Bosons with three-body repulsion on the pyrochlore lattice at filling 1

Each site of the infinite pyrochlore lattice (corner-sharing tetrahedra) holds any number of bosons, n = b†b. A site has 6 neighbours.
H = −Σ_⟨ij⟩ K_ij + Σ u_i, with K_ij = b_i†b_j + h.c. and u = −3n(n − 1) + 10n(n − 1)(n − 2).
Bound e, the lowest energy per site at mean density ⟨n⟩ = 1.

Bounds and percentage ranges are rounded outwards (lower ends down, upper ends up). Gaps and other percentages come from the printed numbers.

Anderson's bound writes H as a sum of overlapping cluster Hamiltonians h, each at least its lowest level. A chemical potential handles the density: replacing u by v = u + 4.4n shifts e by 4.4. Each h conserves N = Σ n, so small N can be diagonalized (levels at or near the minimum are rounded down, to certified floors). For the tail of large N, h is bounded by a sum of one-site floors, since ±K_ij ≤ n_i + n_j.
A bond has h = −K₁₂ + (1/6)(v₁ + v₂). On |1, 1⟩, |2, 0⟩ (symmetrized) it is [22/15, −2; −2, 7/15]. For N = 0…4 the lowest levels are 0, −0.267, −1.0949, −1.092, −0.257. For whole n the floor is (5/3)n³ − 5.5n² + (107/30)n ≥ 8n − 17.8 on each end, so h ≥ 8N − 35.6, which is at least 4.4 from N = 5 on. So e ≥ −4.4 + 3 × (−1.0949) ≥ −7.685.

For the star of bonds around a site, let h be 0.5u + 2.74n at the centre, plus the mean of 0.5u + 2.75n − 3K over its 6 neighbours. For N = 0…10 the lowest levels are 0, −0.075, −0.387, −0.659, −0.88, −1.037, −1.134, −1.1686, −1.137, −1.031, −0.835, and none is below −0.516 from there to N = 15. For whole n the floor is 5n³ − 16.5n² + 11.24n ≥ 3n − 9.52 on the centre and (5/6)n³ − 2.75n² + 1.875n ≥ 3n − 79/12 on each of 6 tips, so h ≥ 3N − 49.02, which is at least −1.02 from N = 16 on. The stars add up to H with u replaced by u + 5.49n, so e ≥ −5.49 − 1.1686 ≥ −6.659.

Trial states bound e from above. The best Gutzwiller product of one-site states that was found has probabilities P(0), P(1), … ≈ 0.304, 0.399, 0.291, 0.006, <0.001, … with |⟨b⟩| = 0.91. From its unrounded amplitudes, on-site energy −1.47 and hopping −4.92 give e ≤ −6.390. Products of clusters of 2 sites, holding 1/6 of the bonds, give −6.401. Those of 3 sites, holding 1/3 of the bonds, give −6.415. Those of 4 sites, holding 1/2 of the bonds, give −6.433.

In the table, a cluster's bonds first have equal weights within a class, each with its share of its ends. Then each u, n and bond gets its own weight. The chemical potential is optimized for every entry. Sectors up to the listed N are certified one by one, on symmetric states, which hold the lowest level by Perron–Frobenius. A star's rim is the bonds among its tips. A 4-clique is four mutually bonded sites. Gaps from the reweighted bounds to −6.433 are relative to T = 4.96, the size of the hopping energy in the cluster product.
clusters | sites | N ≤ | states in the largest sector | e ≥ (equal) | e ≥ (reweighted) | gap | seconds
bonds | 2 | 24 | 13 | −7.685 | −7.685 | 25% | 0.05
triangles | 3 | 8 | 10 | −7.001 | −7.001 | 11% | 0.03
4-cliques | 4 | 10 | 23 | −6.858 | −6.858 | 8.6% | 0.03
stars | 7 | 17 | 797 | −6.659 | −6.659 | 4.6% | 0.5
stars with their rims | 7 | 17 | 3059 | −6.699 | −6.657 | 4.5% | 3

Once averaged over the lattice's symmetries, a state has the same ⟨n⟩, ⟨u⟩ and ⟨K⟩ throughout each class, and reweighting exploits that. The optimum of the equally weighted stars with their rims has these uncertified averages:
part | averages | its best share of the class's u or K
α: 1 site of degree 6 | ⟨n⟩ = 1.00, ⟨u⟩ = −1.482 | 0.45
β: 6 sites of degree 3 | ⟨n⟩ = 1.00, ⟨u⟩ = −1.479 | 0.55
6 bonds α–β | ⟨K⟩ = 1.70 | 0.91
6 bonds β–β | ⟨K⟩ = 1.77 | 0.09
After reweighting, ⟨u⟩ = −1.477 on sites and ⟨K⟩ = 1.73 on bonds. Leaving the weights of n, of u or of the bonds unoptimized gives −6.688, −6.681 or −6.699. With all weights free, also making equivalent sites agree on every P(n) up to n = 4 gives −6.656. At the reweighted optimum (−6.657) the 7-site cluster has N = 7, and P(n) ≈ 0.300, 0.406, 0.288, 0.006, <0.001, … on a site of degree 6, against 0.303, 0.401, 0.290, 0.006, <0.001, … in the cluster product. Thus −6.656 ≤ e ≤ −6.433, and the Gutzwiller bound is too high by 0.86% to 5.4% of T.

With the hopping scaled by s, using reweighted stars with their rims:
s | e ≥ | Gutzwiller e ≤ | its largest |⟨b⟩|
1/4 | −3.217 | −3.129 | 0.66
1/2 | −4.179 | −4.054 | 0.84
3/4 | −5.384 | −5.184 | 0.89
5/4 | −7.968 | −7.639 | 0.92
3/2 | −9.306 | −8.919 | 0.93
2 | −12.035 | −11.547 | 0.94
As e is concave in s, the true hopping energy at s = 1 is at least (−12.035 + 6.433)/1 = −5.602 and at most (−6.433 + 4.179)/0.5 = −4.508.